Density-matrix bounds for singlet ozone (O₃) as O1–O2–O3 bends, (12e, 9o)

The model geometry, chosen for the singlet, is C2v, with these bond lengths in Å: O1–O2, O2–O3 1.23. Angle: O1–O2–O3 119°. From there the angle O1–O2–O3 is set to θ = 105°, 120°, 135°, 150° and 165°. At each point H is the Coulomb Hamiltonian of 12 electrons in the 9 natural orbitals of a ¹A₁ CASSCF/cc-pVDZ solution, with 6 inner orbitals (4 a₁, 2 b₂) kept full. This finite model is defined by its integrals in double precision, and its lower bounds say nothing about the continuum.

Orbitals at 120° (C2v labels; main atomic weights):
1 (b₂): nonbonding; O1/O3 2p 93%
2 (a₁): nonbonding; O1/O3 2p 74%, O2 2s 20%
3 (b₁): π(O–O); O2 2p 67%, O1/O3 2p 32%
4 (a₁): σ(O–O); O2 2p 53%, O1/O3 2p 43%
5 (b₂): σ(O–O); O1/O3 2p 59%, O2 2p 39%
6 (a₂): nonbonding π; O1/O3 2p 100%
7 (b₁): π*(O–O); O1/O3 2p 67%, O2 2p 32%
8 (a₁): σ*(O–O); O1/O3 2p 50%, O2 2p 20%
9 (b₂): σ*(O–O); O2 2p 44%, O1/O3 2p 42%

E(θ) is H's lowest singlet eigenvalue, in millihartree (mEh) from −224.266 hartree. The correlation energy will mean its depth below the restricted Hartree–Fock solution of H that is reached from Φ, the closed-shell determinant of these orbitals with most weight in that state. How do the lower bounds hold up along this path, and do MP2 or coupled cluster fall below them?

Energy bounds are rounded outwards (lower ones down, upper ones up), and MP2, CCSD and CCSD(T) energies towards E. The bounds' gaps, and the percentages that follow, come from the printed numbers.

⟨H⟩ is linear in the one- and two-electron density matrices (the moments), so its minimum under conditions that every state obeys is a lower bound, here certified in interval arithmetic. The minimizing moments are called the optimum. With annihilators a, occupations n = a†a and their total N, ⟨B†B⟩ ≥ 0 for any linear combination B of monomials aa (D), a†a† (Q) or a†a (G). For aaa (T1) or a†aa (T2), the three-electron terms cancel in ⟨B†B + BB†⟩ ≥ 0. The moments are spin-invariant, and obey the sum rules ⟨X(N − 12)⟩ = ⟨XS_z⟩ = 0 for X = 1 or a†a.

Full CI gives the trial state Ψ (¹A₁), which is numerically exact, so the gaps below are the lower bounds' own slack.
θ | natural occupations | weight of Φ | correlation energy | E ≤
105° | 1.99 1.99 1.97 1.96 1.96 1.78 0.25 0.05 0.05 | 0.84 | 219 | −208.91
120° | 1.99 1.99 1.97 1.96 1.96 1.82 0.22 0.05 0.04 | 0.85 | 218 | −225.40
135° | 1.99 1.99 1.97 1.96 1.95 1.83 0.20 0.06 0.04 | 0.86 | 217 | −204.43
150° | 1.99 1.99 1.97 1.96 1.95 1.85 0.19 0.07 0.04 | 0.86 | 212 | −159.72
165° | 2.00 1.99 1.97 1.96 1.94 1.86 0.18 0.07 0.03 | 0.87 | 200 | −104.43

Lower bounds, with each gap as a share of the correlation energy:
θ | DQ | DQG | DQG+T1 | DQG+T1+T2
105° | −1194 (450%) | −230.4 (9.8%) | −225.01 (7.4%) | −210.95 (0.93%)
120° | −1259 (474%) | −247.6 (10%) | −242.28 (7.7%) | −227.53 (0.98%)
135° | −1286 (498%) | −227.5 (11%) | −222.31 (8.2%) | −206.66 (1.0%)
150° | −1272 (525%) | −183.8 (11%) | −178.41 (8.8%) | −162.00 (1.1%)
165° | −1080 (488%) | −128.9 (12%) | −122.31 (8.9%) | −106.51 (1.0%)
mean seconds | 0.2 | 0.3 | 0.8 | 5.6

Next is the DQG optimum, uncertified. An eigenvalue is the least value of a condition's mean square over B with coefficients of norm 1 (– if above −10⁻⁵).
θ | DQG gap | largest difference from Ψ's occupations | T1 eigenvalue | T2 eigenvalue | gap closed by T1
105° | 21.49 | 0.030 | −0.0094 | −0.016 | 25%
120° | 22.2 | 0.035 | −0.0091 | −0.015 | 24%
135° | 23.07 | 0.037 | −0.0094 | −0.015 | 22%
150° | 24.08 | 0.036 | −0.010 | −0.015 | 22%
165° | 24.47 | 0.027 | −0.0099 | −0.015 | 27%

At 120°, Ψ has the leading weights |222222000⟩ 0.851, |222220200⟩ 0.074, |222211110⟩ 0.011 (digits are occupations of that point's natural orbitals, in order). The DQG optimum violates T2, for example on orbitals 3 [π(O–O)], 6 [nonbonding π], 7 [π*(O–O)] and 8 [σ*(O–O)]. Take B₁ = a†₃↓a₇↑a₃↑, B₂ = a†₆↓a₇↑a₆↑ and B₃ = a†₈↓a₈↑a₇↑ (braces are anticommutators).
rounded mean of | Ψ | DQG
{B₁†, B₁} = n₃↑(1−n₃↓)n₇↑ + (1−n₃↑)n₃↓(1−n₇↑) = n₃↓ − n₃↑n₃↓ + n₃↑n₇↑ − n₃↓n₇↑ | 0.0025 | 0.0050
{B₂†, B₂} = n₆↑(1−n₆↓)n₇↑ + (1−n₆↑)n₆↓(1−n₇↑) | 0.0028 | 0.0050
{B₃†, B₃} = n₇↑n₈↑(1−n₈↓) + (1−n₇↑)(1−n₈↑)n₈↓ | 0.0135 | 0.0047
{B₁†, B₂} = [n₇↑ + (1−n₇↑)]a†₃↑a†₆↓a₆↑a₃↓ = a†₃↑a†₆↓a₆↑a₃↓ | −0.0017 | −0.0054
{B₁†, B₃} = −[n₇↑ + (1−n₇↑)]a†₃↑a†₈↓a₈↑a₃↓ = −a†₃↑a†₈↓a₈↑a₃↓ | −0.0010 | −0.0025
{B₂†, B₃} = −[n₇↑ + (1−n₇↑)]a†₆↑a†₈↓a₈↑a₆↓ = −a†₆↑a†₈↓a₈↑a₆↓ | −0.0014 | −0.0055
For B = B₁ + B₂ + B₃, the last column gives ⟨B†B + BB†⟩ = 0.0050 + 0.0050 + 0.0047 − 2×0.0054 − 2×0.0025 − 2×0.0055 = −0.0121, against 0.0106 in Ψ. Alone, this 3×3 block gives E ≥ −247.4, closing 0.9% of the gap.

That optimum also violates T1, for example on orbitals 2 [nonbonding], 4, 5 [σ(O–O)] and 9 [σ*(O–O)]. Take B₁ = a₉↑a₅↑a₂↑ and B₂ = a₉↑a₅↑a₄↑.
rounded mean of | Ψ | DQG
{B₁†, B₁} = n₂↑n₅↑n₉↑ + (1−n₂↑)(1−n₅↑)(1−n₉↑) = 1 − n₂↑ − n₅↑ − n₉↑ + n₂↑n₅↑ + n₂↑n₉↑ + n₅↑n₉↑ | 0.0089 | 0.0057
{B₂†, B₂} = n₄↑n₅↑n₉↑ + (1−n₄↑)(1−n₅↑)(1−n₉↑) | 0.0038 | 0.0001
{B₁†, B₂} = [n₅↑n₉↑ − (1−n₅↑)(1−n₉↑)]a†₂↑a₄↑ = −(1 − n₅↑ − n₉↑)a†₂↑a₄↑ | −0.0028 | −0.0036
In the last column the cross term's size exceeds the Cauchy–Schwarz limit √(0.0057×0.0001) = 0.0008. For B = B₁ + 2B₂, ⟨B†B + BB†⟩ = 0.0057 + 4×0.0001 − 4×0.0036 = −0.0083, against 0.0129 in Ψ. Alone, this 2×2 block gains next to nothing.

At 165°, where the DQG gap is largest in mEh, Ψ has the leading weights |222222000⟩ 0.870, |222220200⟩ 0.051, |222211110⟩ 0.020. The DQG optimum violates T2, for example on orbitals 5 [σ(O–O)], 6 [nonbonding π], 7 [π*(O–O)] and 8, 9 [σ*(O–O)]. Take B₁ = a†₆↓a₉↑a₈↑ and B₂ = a†₇↓a₉↑a₅↑.
rounded mean of | Ψ | DQG
{B₁†, B₁} = (1−n₆↓)n₈↑n₉↑ + n₆↓(1−n₈↑)(1−n₉↑) = n₆↓ − n₆↓n₈↑ − n₆↓n₉↑ + n₈↑n₉↑ | 0.8949 | 0.8903
{B₂†, B₂} = n₅↑(1−n₇↓)n₉↑ + (1−n₅↑)n₇↓(1−n₉↑) | 0.0118 | 0.0056
{B₁†, B₂} = [n₉↑ + (1−n₉↑)]a†₇↓a†₈↑a₆↓a₅↑ = a†₇↓a†₈↑a₆↓a₅↑ | 0.0754 | 0.0876
In the last column the cross term's size exceeds the Cauchy–Schwarz limit √(0.8903×0.0056) = 0.0706. For B = B₁ − 8B₂, ⟨B†B + BB†⟩ = 0.8903 + 64×0.0056 − 16×0.0876 = −0.1529, against 0.4437 in Ψ. Alone, this 2×2 block gives E ≥ −128.7, closing 0.8% of the gap.

That optimum also violates T1, for example on orbitals 5 [σ(O–O)] and 8, 9 [σ*(O–O)]. For B = a₉↑a₈↑a₅↑, {B†, B} = n₅↑n₈↑n₉↑ + (1−n₅↑)(1−n₈↑)(1−n₉↑) = 1 − n₅↑ − n₈↑ − n₉↑ + n₅↑n₈↑ + n₅↑n₉↑ + n₈↑n₉↑ has the mean 0.0006 in Ψ, but −0.0016 in that optimum. Alone, this inequality gains next to nothing.

MP2, CCSD (iterated from the CISD amplitudes) and CCSD(T) are floating-point values for the same H, on the restricted Hartree–Fock solution that Φ relaxes to.
θ | HOMO–LUMO gap (hartree) | MP2 | CCSD | CCSD(T)
105° | 0.49 | −178.3 | −195.0 | −206.2
120° | 0.51 | −198.5 | −211.6 | −222.8
135° | 0.52 | −178.4 | −190.5 | −201.8
150° | 0.53 | −132.3 | −146.0 | −156.8
165° | 0.55 | −76.3 | −92.1 | −101.3
All the values shown lie above the upper bounds, and so above E.

One point's lower bound and another's upper bound enclose E(165°) − E(120°), which the trial energies put at 120.97.
conditions | at least | at most | width over that
DQG | −128.9 − (−225.40) = 96.5 | −104.43 − (−247.6) = 143.17 | 39%
DQG+T1 | −122.31 − (−225.40) = 103.09 | −104.43 − (−242.28) = 137.85 | 29%
DQG+T1+T2 | −106.51 − (−225.40) = 118.89 | −104.43 − (−227.53) = 123.1 | 3.5%
DQG+T1 proves that 120° is the lowest of these points in this orbital space, whereas DQG cannot rule out 105° or 135°.